Exactly solvable pieces for the spin-3/2 Heisenberg model on the deltoidal trihexagonal lattice, J = (1, 1)

Spins 3/2 sit on the infinite deltoidal trihexagonal lattice (the dual of the tiling 3.4.6.4). Its 2D cell has six sites (A, B1 to B3, C1, C2), and B1(−1,1) is B1 shifted by (−1,1) cells. Each cell's twelve bonds form two symmetry classes:
class 1, J₁ = 1: A–B1, A–B1(−1,1), A–B2, A–B2(−1,0), A–B3, A–B3(0,1) (making a connected net)
class 2, J₂ = 1: B1–C1, B1–C2, B2–C1(0,1), B2–C2, B3–C1, B3–C2(−1,0) (making a connected net)
H = Σ J Sᵢ·Sⱼ counts each bond once, with ħ = 1. Bound the ground-state energy per site, e.

Decimal bounds are rounded outwards (lower ones down, upper ones up). Gaps and percentages come from the printed numbers.

Let cₖ be the mean of ⟨S·S⟩ over class k. The classes have 1 and 1 bonds per site, so e = c₁ + c₂. An operator inequality on a small piece, averaged over its symmetry copies, constrains c₁ and c₂ in any state. Minimizing e under such constraints gives a lower bound. A piece's sites are numbered as listed, and a sum of spins shares its letter with its quantum number.

Single bonds allow −15/4 ≤ c₁, c₂ ≤ 9/4, so e ≥ −15/2, with the optimum c = (−15/4, −15/4).

Stars.
(a) On the four-arm star {B1, A, C1, C2, A(1,−1)}, K = S₂+S₃+S₄+S₅ and T = S₁+K give S₁·K = (1/2)T(T+1) − (1/2)K(K+1) − 15/8, with minimum −21/2 at (K, T) = (6, 9/2) (next −9 at (5, 7/2), then −15/2 at (4, 5/2)). Its bonds 1–2, 1–5 (class 1) and 1–3, 1–4 (class 2) give 2c₁ + 2c₂ ≥ −21/2, which the last optimum's −15 violates.
By (a), e = (1/2)(2c₁ + 2c₂) ≥ −21/4, now at c = (−5/2, −11/4).

Complete multipartite pieces.
(b) On the square {A, C1, B1, B3} (opposite corners first), K = S₁+S₂, L = S₃+S₄ and T = K+L give K·L = (1/2)T(T+1) − (1/2)L(L+1) − (1/2)K(K+1), with minimum −12 at (K, L, T) = (3, 3, 0) (next −11 at (3, 3, 1)). Its bonds 1–3, 1–4 (class 1) and 2–3, 2–4 (class 2) give 2c₁ + 2c₂ ≥ −12, which the last optimum's −21/2 satisfies.
They gain nothing, as c = (−5/2, −11/4) still satisfies the one inequality kept for these pieces.

Trial states give upper bounds.
Put B1, B2 and B3 down and A, C1 and C2 up in every cell. Then 6 of 6 and 6 of 6 bonds are antiparallel, so c = (−9/4, −9/4) and e ≤ −9/2 = −4.5.
On each antiparallel bond, with i up and j down, now apply exp(−2iθ SˣᵢSʸⱼ), and write s = sin θ, u = cos θ. These gates commute, and a partner of spin S shortens a site's mean spin by u^(2S). Summing 2S over a site's partners gives m = 18 (A), 12 (B1, B2, B3) and 9 (C1, C2). With g = uᵐ⁻¹, a gated bond's ⟨S·S⟩ is multiplied by gᵢgⱼ + s(gᵢ + gⱼ):
  c₁ = −(9/4)u²⁸ − (9/4)su¹¹ − (9/4)su¹⁷
  c₂ = −(9/4)u¹⁹ − (9/4)su⁸ − (9/4)su¹¹
At s = 0.08, c ≈ (−2.40077, −2.46605) and e ≤ −4.8668.

Each row keeps the pieces above it, except in the last column. Gaps run from the exact fractions above to the −4.8668 of the gated state, relative to its magnitude.
pieces added | inequalities kept for these pieces (the strongest for each left side) | e ≥ | gap | e ≥ from these and single bonds
single bonds | 4 | −7.5000 | 54% | −7.5000
stars | 5 | −5.2500 | 7.9% | −5.2500
complete multipartite pieces | 1 | −5.2500 | 7.9% | −6.0000
The last column also rests on:
  for complete multipartite pieces, e = (1/2)(2c₁ + 2c₂) ≥ −6
Of the inequalities kept in all rows together, four aren't printed above, as no bound in the table needs them.

So −5.2500 ≤ e ≤ −4.8668. With e ≤ −4.8668, the inequalities above force c₁ ≤ −1.116; c₂ ≤ −1.116.